Thermal magnetization of the spin-½ transverse-field Ising model on the square lattice with two types of bond at T = 5

The infinite square lattice has sites A and B in each cell (x,y). With a bare letter meaning cell 0, the bonds of type 1 are the translates of A–A(0,1), A–B and A–B(−1,0); those of type 2 are the translates of B–B(0,1). Each site has Pauli matrices X, Y, Z, and H is the sum of −XᵢXⱼ over bonds of type 1, (1/2) XᵢXⱼ over bonds of type 2 and −4 Zᵢ over sites. Bound ⟨Z₁⟩, where spin 1 is on A, in any equilibrium state at temperature T = 5 that has all of H's symmetries.

Bounds are rounded outwards (lower ones down, upper ones up), unless marked "about". Gaps come from the printed numbers.

In equilibrium no local operator a can lower the free energy, which gives the energy–entropy balance ⟨a†[H,a]⟩/T ≥ ⟨a†a⟩ ln(⟨a†a⟩/⟨aa†⟩). The right side is convex, and so at least its tangent (1 + t)⟨a†a⟩ − c⟨aa†⟩ whenever c ≥ eᵗ.

Number the nearby sites 2 = A(0,1), 3 = A(0,−1), 4 = B, 5 = B(−1,0), 6 = A(0,2), 7 = B(0,1), 8 = B(−1,1). Then [H, X₁] = −8iY₁ and [H, Z₁] = 2iY₁X₂ + 2iY₁X₃ + 2iY₁X₄ + 2iY₁X₅, and so on. Symmetry, with complex conjugation, reduces the averages needed below to m₁ = ⟨Z₁⟩, m₂ = ⟨X₁X₂⟩ and m₃ = ⟨X₁X₄⟩. Each inequality is scaled to whole numbers.

For a lower bound:
a = X₂ + iY₂ has ⟨a†a⟩ = 2 − 2m₁, ⟨aa†⟩ = 2 + 2m₁ and ⟨a†[H,a]⟩ = −16 + 16m₁ + 4m₂ + 4m₃, and with t = −1/2, c = 5/8 gives −59 + 109m₁ + 16m₂ + 16m₃ ≥ 0.
As no m exceeds 1 in size, m₁ ≥ 27/109, about 0.248.

For an upper bound:
a = X₂ − iY₂ has ⟨a†a⟩ = 2 + 2m₁, ⟨aa†⟩ = 2 − 2m₁ and ⟨a†[H,a]⟩ = 16 + 16m₁ + 4m₂ + 4m₃, and with t = 2, c = 15/2 gives 61 − 89m₁ + 4m₂ + 4m₃ ≥ 0.
As no m exceeds 1 in size, m₁ ≤ 69/89, about 0.775.

Imposing this for every a on k connected sites, at 12 equally spaced t up to ±2.2, with stationarity and positive density matrices on k + 1 sites, is a semidefinite program. Gaps are relative to the last interval's midpoint, 0.629.
k | shapes of k sites | unknown averages | m₁ ≥ | m₁ ≤ | gap | time
1 | 2 | 11 | 0.357 | 0.740 | 61% | 0.2 s
2 | 3 | 60 | 0.541 | 0.679 | 22% | 0.4 s
3 | 6 | 443 | 0.585 | 0.673 | 14% | 12 s

At k = 3, the range is [−0.987, 0.987] without the balance inequalities, [0.584, 0.980] with only the negative t, [0.384, 0.673] with only the positive t, and [0.566, 0.675] with four t up to ±1.8. Leaving out stationarity gives [0.560, 0.675]. At other temperatures, with the t spaced to suit, it is [0.192, 0.201] at T = 20, [0.358, 0.389] at T = 10, [0.778, 0.918] at T = 5/2 and [0.875, 0.980] at T = 5/4.